The saturation field of the spin-½ Heisenberg comb

Each cell n ∈ ℤ has spins aₙ and bₙ of length ½ (ħ = 1), and

H = H₀ − h Sᶻ_total, with H₀ = Σₙ [aₙ·aₙ₊₁ + 2 aₙ·bₙ].

Bracket h_sat, the least h at which the polarized state is a ground state.

Upper bounds are rounded up, after adding a tiny safety margin.

The polarized state has ⟨H₀⟩ = 1/4 + 2 × 1/4 = 0.75 per cell. A magnon (one spin lowered by a step) of momentum k costs an eigenvalue of h + T, where the Hermitian matrix T has

T_aa = −2 + cos k, T_bb = −1, T_ab = 1.

With u = cos k, det(h + T) = h² + uh − 3h − u + 1. This is h(h − 2) at k = 0 and h² − 4h + 2 at k = π. Over all k, the largest root in h occurs at k = π. Below it a magnon lowers the energy, so h_sat ≥ h₁ = 2 + √2 ≈ 3.41421.

For each spin let ν = ½ − Sᶻ and β = S⁺. Then, summing the quadratic form over sites, H = const + β†(h + T)β + V, with

V = Σₙ [ν(aₙ)ν(aₙ₊₁) + 2 ν(aₙ)ν(bₙ)].

Every part is nonnegative at h₁, so h_sat = h₁ exactly.

For comparison, H is the sum of the translates of

K = a₁·a₂ + 2 a₁·b₁ − h[(1/2) (aᶻ₁ + aᶻ₂) + bᶻ₁],

whose polarized state lies below all its states with 1, 2 and 3 magnons beyond h ≈ 4.00000, 1.854 and 0.000, so h_sat ≤ 4.00001. Adding to K the best terms that cancel between translates gives 3.41422.

With coupling g on aₙ·bₙ, the cluster b₁…b₃ confirms each h₁ as h_sat to 0.00001:

g | h₁ | reached at
−2 | √2 ≈ 1.4142 | k = π
0.5 | (5 + √17)/4 ≈ 2.2808 | k = π
1 | (3 + √5)/2 ≈ 2.6180 | k = π
3 | (5 + √13)/2 ≈ 4.3028 | k = π
4 | 3 + √5 ≈ 5.2361 | k = π
6 | 4 + √10 ≈ 7.1623 | k = π